An exciton in a spherical nanocrystal with an ionized acceptor

An electron (1) and a hole (2) have the mass ratio m₂/m₁ = 3. In excitonic units, without image forces, H = −0.375∇₁² − 0.125∇₂² + 2/r₁ − 2/r₂ − 1/r₁₂, in the continuum ball r < 1.5, with ψ = 0 at its wall. Enclose E, the lowest L = 0 level.

Bounds are rounded outwards (lower ones, floors and orbital energies down, and upper ones and Ritz values up). Gaps and differences come from the printed numbers.

With T₁ and T₂ the kinetic terms, 0.4T₁ + 0.04T₂ − 1/r₁₂ is hydrogen-like with 1/μ = 0.31, so it's at least −μ/2 ≥ −1.613. The rest, with 0.6T₁ and 0.96T₂, has independent particles. Their orbitals, bounded by local energies and named as in hydrogen, put floors under the first levels. The last column is an estimate from above, from the largest basis below.
level | orbitals | their energies | floor | Ritz value
1 | 1s 1s | 3.689, −8.334 | −6.258 | −4.843
2 | 2s 1s | 7.631, −8.334 | −2.316 | 0.634
3 | 1s 2s | 3.689, −2.040 | 0.036 | 1.196
4 | 2p 2p | 4.345, −2.063 | 0.669 | 2.544
5 | 1s 3s | 3.689, 0.140 | 2.216 | 3.551
Given a floor ρ under level 2, Temple's inequality is E ≥ ⟨H⟩ − variance/(ρ − ⟨H⟩) for ⟨H⟩ < ρ. Lehmann's method optimizes it, and can use any later floor that exceeds the previous level's Ritz value, as at level 2.

Let x₁, x₂ and x₁₂ be the distances in units of the radius. Trial functions are (1 − x₁)(1 − x₂) times a polynomial Q in them.
Q = 1 has, in the unit ball, ⟨−½∇₁²⟩ = 5, ⟨−½∇₂²⟩ = 5, ⟨1/x₁⟩ = 5/2, ⟨1/x₂⟩ = 5/2 and ⟨1/x₁₂⟩ = 25/14. In H these count 1/3, 1/9, 4/3, −4/3 and −2/3 times. So ⟨H⟩ ≈ 1.6667 + 0.5556 + 3.3333 − 3.3333 − 1.1905, and E ≤ 1.032. That is above the floor −2.316, so Temple's bound is void.
Q = −1 + x₂ has ⟨−½∇₁²⟩ = 5, ⟨−½∇₂²⟩ = 7, ⟨1/x₁⟩ = 5/2, ⟨1/x₂⟩ = 7/2 and ⟨1/x₁₂⟩ = 133/66. So ⟨H⟩ ≈ 1.6667 + 0.7778 + 3.3333 − 4.6667 − 1.3434, and E ≤ −0.232. That is above the floor −2.316, so Temple's bound is void.
Q = −4 − 2x₁ + 13x₂ + x₁² + 2x₁x₂ − 11x₂² + x₂x₁₂ has ⟨−½∇₁²⟩ ≈ 5.28479, ⟨−½∇₂²⟩ ≈ 22.9889, ⟨1/x₁⟩ = 608405/257927, ⟨1/x₂⟩ ≈ 6.14657 and ⟨1/x₁₂⟩ = 574322/257927. So ⟨H⟩ ≈ 1.7616 + 2.5543 + 3.1451 − 8.1954 − 1.4845, and E ≤ −2.218. That is above the floor −2.316, so Temple's bound is void.

All Q up to a given degree, with gaps relative to ⟨1/r₁₂⟩ ≈ 1.41:
degree | functions | level whose floor is used | Lehmann lower | Ritz upper | relative gap | seconds, given the integrals
0 | 1 | – | no bound | 1.032 | – | 0.004
1 | 4 | – | no bound | −0.877 | – | 0.003
2 | 10 | 2 | −134 | −2.5 | 93 | 0.007
3 | 20 | 2 | −23 | −3.7 | 14 | 0.008
4 | 35 | 2 | −12.6 | −4.46 | 5.8 | 0.008
5 | 56 | 2 | −7.5 | −4.749 | 2.0 | 0.008
7 | 120 | 2 | −4.930 | −4.8409 | 0.063 | 0.01
9 | 220 | 2 | −4.8447 | −4.8433 | 9.9e-4 | 0.04
The first of these printed bounds to beat the floor −6.258 is at degree 7.

At degree 5, keeping only some powers of x₁₂, with the best Ritz value standing for E:
powers | functions | Lehmann | Ritz | E − Lehmann | Ritz − E
0 only | 21 | −7.9 | −4.73 | 3.1 | 0.11
0, 2, 4 | 34 | −7.9 | −4.74 | 3.1 | 0.10
0, 1 | 36 | −7.6 | −4.748 | 2.8 | 0.095

The best function's kinetic energies are 1.756 and 8.012, and the central charge contributes 2.803 and −16.00 (uncertified). As the radius varies:
radius | lower | upper
0.9 | −0.78139 | −0.78135
1.2 | −3.50362 | −3.50350
1.5 | −4.8447 | −4.8433
1.8 | −5.6205 | −5.6160